Consistent marginals for the spin-(½, 1, ½) Heisenberg trimerized chain

Each cell n ∈ ℤ has spins aₙ, bₙ and cₙ of lengths ½, 1 and ½ (ħ = 1), and

H = Σₙ [aₙ·bₙ + bₙ·cₙ + 2 cₙ·aₙ₊₁].

Bound the ground-state energy per cell, e, by requiring a cluster's density matrix to look translation invariant.

Gaps and percentages come from the printed, rounded numbers, unless stated otherwise.

On the consecutive sites a₁, b₁, c₁, a₂, b₂, c₂, a₃, b₃ (written a₁…b₃), sharing each term equally among its copies gives

K = (1/3) (a₁·b₁ + a₂·b₂ + a₃·b₃) + (1/2) (b₁·c₁ + b₂·c₂) + c₁·a₂ + c₂·a₃,

whose translates add up to H. The lowest sectors of K begin at −2.47821 for total spin ½ (43 multiplets), −2.316 for 3/2 (59) and −2.037 for 5/2 (46). So e ≥ −2.4783 (bounds are verified and rounded outwards). Averaged over translations, the true state has the same reduced density matrix (marginal) on a₁…b₂ and a₂…b₃, and minimizing ⟨K⟩ under that condition raises the bound to −2.4032. To see what matters, each row below requires one more operator to have the same mean on all its copies in the cluster. Each was picked for its gain and simplicity, from up to 13 tried at that step.

operator | copies' means in the previous optimal density matrix | e ≥ | part of the full gain so far | lost if only this row is dropped (from unrounded values)
aₙ·bₙ | −0.99, −0.69, −0.72 | −2.4078 | 94% | 98%
bₙ·cₙ | −0.806, −0.769 | −2.4057 | 97% | 2%
aₙ·bₙ₊₁ | 0.354, 0.294 | −2.4047 | 98% | 1%

The multipliers of these conditions add terms that cancel between translates. Rounded, they give the certificate

K′ = 0.5 a₂·b₂ + 0.5 a₃·b₃ + 0.5 b₁·c₁ + 0.5 b₂·c₂ + c₁·a₂ + c₂·a₃.

The multiplier of aₙ·bₙ₊₁ rounds to zero. The cluster also holds a₁, which this operator leaves free but the sectors count. The lowest sectors of K′ begin at −2.4084 for total spin ½, −2.4084 for 3/2 and −2.145 for 5/2. So e ≥ −2.4084. The last row's −2.4047 uses the multipliers before rounding, and the full −2.4032 uses all the conditions, in separate certificates.

Matrix-product states of bond dimension χ give e ≤ −2.303 (χ = 2), −2.378 (χ = 4), −2.3912 (χ = 8) and −2.3916 (χ = 16 to 32). The best product state found has −1.5000, so the correlation energy is about 0.8916. The table's three lower bounds impose no condition, equal means for the terms of H, and equal marginals. The gap from the third to −2.3916 is given relative to the correlation energy.

best cluster tried of each length | states | no condition | terms of H | marginals | gap | time
b₁…b₂ | 36 | −2.5 | −2.5 | −2.5 | 12% | 0.03 s
c₁…a₃ | 48 | −2.452 | −2.452 | −2.452 | 6.8% | 0.03 s
a₁…c₂ | 144 | −2.733 | −2.452 | −2.452 | 6.8% | 0.06 s
b₁…b₃ | 432 | −2.4084 | −2.406 | −2.406 | 1.6% | 0.1 s
a₁…b₃ | 864 | −2.4783 | −2.4057 | −2.4032 | 1.3% | 0.2 s
b₁…a₄ | 1728 | −2.465 | −2.4014 | −2.4006 | 1.0% | 0.5 s
a₁…a₄ | 3456 | −2.514 | −2.4013 | −2.3988 | 0.81% | 2 s

Hence −2.3988 ≤ e ≤ −2.3916. The lower bound comes from the marginals on a₁…a₄, by a separate certificate that is not printed. On a₁…a₄, operators outside H close 26% of the gap left at −2.4013.

uncertified mean | optimum on 8 spins | on 10 | trial state
aₙ·bₙ | −0.784 | −0.784 | −0.787
bₙ·cₙ | −0.786 | −0.783 | −0.787
cₙ·aₙ₊₁ | −0.416 | −0.416 | −0.409
aₙ·bₙ₊₁ | 0.290 | 0.267 | 0.219

The optimum has entropy 1.47 bits on a₁…b₃ but 1.94 on a₁…b₂, a drop that no translation-invariant state can have. On a₁…a₄ the drop is 0.40 bits.

With coefficient g on O = cₙ·aₙ₊₁, equal marginals within b₁…a₄ and freshly optimized trial states with χ ≤ 16 give:

g | e ≥ | e ≤ | product state | gap | ⟨O⟩ at the optimum | in the trial state
0.5 | −2.02065 | −2.02049 | −1.12500 | 0.018% | −0.087 | −0.086
1 | −2.0905 | −2.0889 | −1.2500 | 0.19% | −0.196 | −0.191
2 | −2.4006 | −2.3916 | −1.5000 | 1.0% | −0.416 | −0.409
3 | −2.894 | −2.880 | −1.750 | 1.2% | −0.555 | −0.554
4 | −3.490 | −3.477 | −2.000 | 0.88% | −0.629 | −0.631